A screened interlayer exciton in a magnetic field

For layers 3 apart with screening length r₀ = 3, the attraction is modelled as v = ∫₀^∞ e^(−t) dt/√(r² + 9 + 9t²). In excitonic units the relative motion in the continuum plane has H = −½∇² + V, with V = −v + 0.00125r² for equal masses and zero pseudomomentum in a field B = 0.1. Enclose E, the lowest level with angular momentum m = 1.

Bounds are rounded outwards (lower ones down, upper ones up), and coefficients so as to lower each tangent and raise the parabola. Gaps and percentages come from the printed numbers.

On radial functions, with measure r dr, H = −½(d²/dr² + (1/r)d/dr) + 0.5/r² + V. Near 0, v ≈ 0.2515, and far out v ≈ 1/r − 13.5/r³. Since V ≥ −1/r, the Coulomb level with no nodes, n = 3/2, gives E ≥ −1²/(2·1.5²) = −2/9. V is convex in 1/r, so it lies above its tangent at r = 4.1, −0.0168 − 0.5358/r. Hence E ≥ −0.0168 − 0.5358²/(2·1.5²) ≥ −0.0806. V is concave in r², so it lies below the parabola −0.1963 + 0.003088r² that touches at r = 5. Its frequency is ω = √0.006176, so E ≤ −0.1963 + 2ω ≤ −0.0391.

The positive function ψ = r (r + 13)^(18.2) exp(−1.4r) has
  Hψ/ψ = V − 0.98 + 27.58/(r + 13) − 156.52/(r + 13)².
Interval arithmetic shows that this exceeds −0.053 everywhere, so by Barta's theorem E does too.
Some values, each from the unrounded v:
r | r·v | V | tangent | parabola | Hψ/ψ
0.1 | 0.0251 | −0.251 | −5.37 | −0.196 | −0.0381
0.5 | 0.125 | −0.249 | −1.09 | −0.196 | −0.0446
1 | 0.242 | −0.241 | −0.553 | −0.193 | −0.0495
2 | 0.440 | −0.215 | −0.285 | −0.184 | −0.0519
4 | 0.682 | −0.151 | −0.151 | −0.147 | −0.0498
5 | 0.752 | −0.119 | −0.124 | −0.119 | −0.0500
7 | 0.839 | −0.0586 | −0.0933 | −0.0450 | −0.0509
10 | 0.904 | 0.0346 | −0.0704 | 0.113 | −0.0422
20 | 0.970 | 0.451 | −0.0436 | 1.04 | 0.164

Temple's E ≥ ⟨H⟩ − variance/(ρ − ⟨H⟩) needs a floor ρ under all but one level of m = 1. The tangent at r = 6, with n = 5/2, gives 0.0925 − 1.088²/(2·2.5²) ≥ −0.0022. Counting nodes in a staircase below V gives ρ = 0.074. The trial φ = r (1 + 0.53r)exp(−0.53r) has Hφ = r (0.5618 − 0.0744385r)exp(−0.53r) + Vφ, so ⟨H⟩ ≈ 0.0702 − 0.1560 + 0.0389 = −0.0469, the first term being kinetic, with variance 9.29e-4. Subtracting 9.29e-4/0.121 gives E ≥ −0.0546.

Lehmann's and Ritz's bounds from r (1 + αr)exp(−αr), with a geometric sequence of α chosen afresh in each row. The moments (uncertified) are Ritz's, and the variance is that of the mixture with the highest Temple bound. Gaps are relative to the last ⟨v⟩.
functions | first α | ratio | ⟨r⟩ | ⟨v⟩ | variance | lower | upper | gap/⟨v⟩ | seconds, given the α
1 | 0.53 | – | 5.09 | 0.156 | 9.3e-4 | −0.0546 | −0.0468 | 0.049 | 0.008
2 | 0.63 | 1.3 | 4.93 | 0.158 | 1.7e-4 | −0.0509 | −0.0495 | 0.0088 | 0.01
3 | 0.75 | 1.2 | 4.83 | 0.159 | 7.6e-5 | −0.05043 | −0.05002 | 0.0026 | 0.02
5 | 0.6 | 1.2 | 4.84 | 0.159 | 5.4e-6 | −0.050155 | −0.050126 | 1.8e-4 | 0.02
8 | 0.5 | 1.2 | 4.84 | 0.159 | 2.4e-7 | −0.0501322 | −0.0501311 | 6.9e-6 | 0.03
12 | 0.3 | 1.2 | 4.84 | 0.159 | 2.6e-8 | −0.05013151 | −0.05013131 | 1.3e-6 | 0.04
17 | 0.2 | 1.2 | 4.84 | 0.159 | 3.4e-10 | −0.0501313305 | −0.0501313278 | 1.7e-8 | 0.06

So −0.0501313305 ≤ E ≤ −0.0501313278. Half of the variance comes from r < 5.0 with one function, and from r < 12 with 17. Relative to ⟨v⟩, the earlier lower bounds fall short of the best upper one by 108% (Coulomb), 19% (tangent) and 1.8% (Barta).

Some low levels:
m, level | tangent | parabola | lower | upper
0, 1 | −0.1839 | −0.1275 | −0.13860 | −0.13859
1, 1 | −0.0806 | −0.0391 | −0.05014 | −0.05013
0, 2 | −0.0806 | 0.0327 | 0.01272 | 0.01273
2, 1 | −0.0022 | 0.0327 | 0.02394 | 0.02396
1, 2 | −0.0022 | 0.0969 | 0.07708 | 0.07710
0, 3 | −0.0022 | 0.1568 | 0.13314 | 0.13326
So 2p lies at least 0.0628 below 2s.